Is Seidl's plan optimal for three electrons with a softened Coulomb repulsion?

On a continuous line, the unit cells from x = 0 to 7 have constant densities ρ = A 0.3, B 0.6, C 0.5, D 0.2, E 0.25, F 0.55, G 0.6. Pairs at distance d repel with w = 1/√(d² + 2.25). V is the least mean repulsion of any plan, a joint distribution of the 3 positions with density ρ.

Bounds on V are rounded outwards (lower ones down, upper ones up), and percentages come from the printed numbers. Numbers after “at least” are rounded down, and those after “within” up, as is the constant κ.

With ∫xρ = 11.05 and ∫x²ρ = 54.30, the mean d² of a pair is at most (54.30 − 122.1/3) = 13.6, which would need a fixed centre of mass. As w is falling and convex in d², V ≥ 0.753.

The running totals of ρ are 0.3, 0.9, 1.4, 1.6, 1.85, 2.4, 3. Seidl's plan puts particles where they reach t, t + 1 and t + 2, for t uniform in (0, 1), moving linearly through
t | positions | repulsion, at the unrounded positions
0 | 0, 2.2, 5.27 | 0.850
0.3 | 1, 2.8, 5.82 | 0.922
0.4 | 1.17, 3, 6 | 0.918
0.6 | 1.5, 4, 6.33 | 0.901
0.85 | 1.92, 5, 6.75 | 0.923
0.9 | 2, 5.09, 6.83 | 0.924
1 | 2.2, 5.27, 7 | 0.928
Integrating over t gives V ≤ 0.904736. The plan would be optimal if w were convex in d, but w is concave below d ≈ 1.06. The tangent at d = 1.91 stays under w down to 0, and using it on that stretch makes w convex and gives V ≥ 0.904548. The two differ because neighbours come within 1.73.

A plan on cell centres becomes a continuous one, with the same distances, when all particles slide together across their cells. This one gives V ≤ 0.934:
probability | cells | d | repulsion, rounded
0.3 | ACF | 2, 5, 3 | 0.400 + 0.192 + 0.298 = 0.890
0.1 | BCF | 1, 4, 3 | 0.555 + 0.234 + 0.298 = 1.087
0.2 | BDG | 2, 5, 3 | 0.400 + 0.192 + 0.298 = 0.890
0.25 | BEG | 3, 5, 2 | 0.298 + 0.192 + 0.400 = 0.890
0.05 | BFG | 4, 5, 1 | 0.234 + 0.192 + 0.555 = 0.981
0.1 | CFG | 3, 4, 1 | 0.298 + 0.234 + 0.555 = 1.087

For a lower bound, take any plan and round each coordinate up or down at random, independently and without bias, to a mesh of spacing h. That adds a variance of h²/6 on average, so if w″ ≤ κ the repulsion rises by at most κh²/6 for each pair, or κh²/2 in all. Here w″ peaks at d² = 3.375, and κ = 0.06 suffices. Whatever the plan, each cell's weight goes equally to its ends, giving node occupations m. So for any potential u on the nodes, the rounded plan costs at least the mesh bound, Σmu + min(repulsion − Σu), minimized over all their configurations. For h = 1, with an optimal u rounded:
x = 0, 1, 2, 3, 4, 5, 6, 7: m = 0.15, 0.45, 0.55, 0.35, 0.225, 0.4, 0.575, 0.3; u = 0, 0.185, 0.329, 0.238, 0.238, 0.238, 0.144, 0
Rounded down, Σmu is 0.5790 and the minimum is 0.3223, with particles at 1, 2 and 6.

Finer meshes, with upper bounds from sliding plans across cells of side h (the best of which stands for V in gap/V), give
h | nodes | mesh bound | κh²/2, rounded up | V ≥ | V ≤ | gap/V | time
1 | 8 | 0.901 | 0.030 | 0.871 | 0.934 | 7.0% | 0.01 s
1/2 | 15 | 0.9021 | 0.0075 | 0.8946 | 0.9133 | 2.1% | 0.01 s
1/4 | 29 | 0.9050 | 0.0019 | 0.9031 | 0.9062 | 0.34% | 0.02 s
1/8 | 57 | 0.90471 | 0.00047 | 0.90424 | 0.90521 | 0.11% | 0.05 s
1/16 | 113 | 0.904728 | 0.000118 | 0.904610 | 0.904854 | 0.027% | 0.2 s
1/32 | 225 | 0.904732 | 0.000030 | 0.904702 | 0.904768 | 0.0073% | 0.9 s

The best of these bounds are 0.904702 ≤ V ≤ 0.904736, so Seidl's plan is within 0.0038%, but not proved optimal. Changing the range in w = 1/√(d² + s), and taking the better of the mesh h = 1/16 and the bounds from Seidl's plan:
s | V ≥ | V ≤ | Seidl's plan | which is
0.25 | 1.0360 | 1.0361 | 1.0361 | optimal, as the tangent at d = 0.64 leaves w unchanged at all its distances
1 | 0.9787 | 0.9788 | 0.9788 | optimal, as the tangent at d = 1.28 leaves w unchanged at all its distances
6.25 | 0.75494 | 0.75503 | 0.75631 | too high by at least 0.16%
20.25 | 0.53432 | 0.53435 | 0.54026 | too high by at least 1.1%